Building the Kantorovich potential of four electrons on 9 sites of a triangular lattice

A finite lattice model has four electrons, at most two per site. Along two unit vectors at 60°, the sites are A (2,0), B (3,0), C (1,1), D (2,1), E (3,1), F (0,2), G (1,2), H (2,2), J (1,3):

    A B
   C D E
  F G H
     J

The Coulomb pair energy 60/r is rounded to w = 60, 35, 30, 23 at squared distances r² = 1, 3, 4, 7. A pair on one site has w = 180. The mean occupations are ρ = A 0.1, B 0.1, C 0.3, D 0.2, E 0.1, F 1.4, G 1.4, H 0.2, J 0.2. A plan is a mixture of configurations (lists of occupied sites) with these means, and V is the least mean repulsion of any plan. No quantum state with these occupations has less.

The pair energies are
    A   B   C   D   E   F   G   H   J
A 180  60  60  60  35  30  35  30  23
B     180  35  60  60  23  30  35  23
C         180  60  30  60  60  35  30
D             180  60  35  60  60  35
E                 180  23  35  60  30
F                     180  60  30  35
G                         180  60  60
H                             180  60
J                                 180

Given any potential u on the sites, call a configuration's repulsion minus its sum of u its net energy. If c is the lowest of the 414 net energies, averaging gives V ≥ c + Σ u_i ρ_i. Start from the potential of ρ less the one unit of charge nearest the site (its own first), rounded: u = A 95, B 79, C 164, D 140, E 86, F 202, G 220, H 125, J 121. The lowest is CFGH, with c = 305 − 164 − 202 − 220 − 125 = −406, so V ≥ −406 + 743.2 = 337.2.

If every lowest configuration has at most k electrons in a set S, but ρ(S) > k, raising u on S by δ gains δ(ρ(S) − k), until a fuller configuration ties. Each step scans many sets for an S with a large gain. It lists the configurations that are lowest, then one that ties with them soonest and its present net energy.
1. S = FG has ρ = 2.8 but gets 2 from CFGH. BFGG has 3 there, at 383 − 79 − 202 − 220 − 220 = −338, so δ = 68. Now u = (95, 79, 164, 140, 86, 270, 288, 125, 121), c = −542, V ≥ 391.6.
2. S = FJ has ρ = 1.6 but gets 1 from BFGG, CFGH. CFGJ has 2 there, at 305 − 164 − 270 − 288 − 121 = −538, so δ = 4. Now u = (95, 79, 164, 140, 86, 274, 288, 125, 125), c = −546, V ≥ 394.
3. S = CFG has ρ = 3.1 but gets 3 from BFGG, CFGH, CFGJ, DFFG. CFGG has 4 there, at 480 − 164 − 274 − 288 − 288 = −534, so δ = 12. Now u = (95, 79, 176, 140, 86, 286, 300, 125, 125), c = −582, V ≥ 395.2.
4. S = FGHJ has ρ = 3.2 but gets 3 from BFGG, CFGG, CFGH, CFGJ, DFFG. FFGH has 4 there, at 420 − 286 − 286 − 300 − 125 = −577, so δ = 5. Now u = (95, 79, 176, 140, 86, 291, 305, 130, 130), c = −597, V ≥ 396.2.
5. S = E has ρ = 0.1 but gets none from BFGG, CFGG, CFGH, CFGJ, DFFG, FFGH. EFGG has 1 there, at 393 − 86 − 291 − 305 − 305 = −594, so δ = 3. Now u = (95, 79, 176, 140, 89, 291, 305, 130, 130), c = −597, V ≥ 396.5.
6. S = A has ρ = 0.1 but gets none from BFGG, CFGG, CFGH, CFGJ, DFFG, EFGG, FFGH. AFGG has 1 there, at 400 − 95 − 291 − 305 − 305 = −596, so δ = 1. Now u = (96, 79, 176, 140, 89, 291, 305, 130, 130), c = −597, V ≥ 396.6.

The lowest configurations can now be mixed into ρ, and such a plan attains the bound:
probability | configuration | repulsion | sum of u
0.2 | CFGJ | 60 + 60 + 30 + 60 + 35 + 60 = 305 | 902
0.2 | DFFG | 35 + 35 + 60 + 180 + 60 + 60 = 430 | 1027
0.2 | FFGH | 180 + 60 + 30 + 60 + 30 + 60 = 420 | 1017
0.1 | AFGG | 30 + 35 + 35 + 60 + 60 + 180 = 400 | 997
0.1 | BFGG | 23 + 30 + 30 + 60 + 60 + 180 = 383 | 980
0.1 | CFGG | 60 + 60 + 60 + 60 + 60 + 180 = 480 | 1077
0.1 | EFGG | 23 + 35 + 35 + 60 + 60 + 180 = 393 | 990
Hence V = 0.2·305 + 0.2·430 + 0.2·420 + 0.1·400 + 0.1·383 + 0.1·480 + 0.1·393 = 396.6, which is 275.46 below the mean field, ½Σ_ij w_ij ρ_i ρ_j = 672.06. Relative to that 275.46, the gap was 22% initially, 1.8% after step 1, 0.51% after step 3 and 0.036% after step 5.

Since c doesn't depend on ρ, the same u is a tangent bound for every other density:
charge moved | tangent bound | exact | an optimal plan
0.2 from C to A | 396.6 − 0.2·80 = 380.6 | 382.4 | 0.2 AFGG + 0.2 DFFG + 0.2 FFGH + 0.1 AFGJ + 0.1 BFGG + 0.1 CFGJ + 0.1 EFGG
0.2 from C to E | 396.6 − 0.2·87 = 379.2 | 381 | 0.3 EFGG + 0.2 DFFG + 0.2 FFGH + 0.1 AFGJ + 0.1 BFGG + 0.1 CFGJ
0.2 from G to C | 396.6 − 0.2·129 = 370.8 | 371.7 | 0.2 CFGH + 0.2 CFGJ + 0.2 DFFG + 0.1 AFGG + 0.1 BFFG + 0.1 CFGG + 0.1 EFFG
0.3 from C to J | 396.6 − 0.3·46 = 382.8 | 390.1 | 0.2 DFGJ + 0.2 FFGH + 0.2 FFGJ + 0.1 AFGG + 0.1 BFGG + 0.1 EFGG + 0.1 FGGJ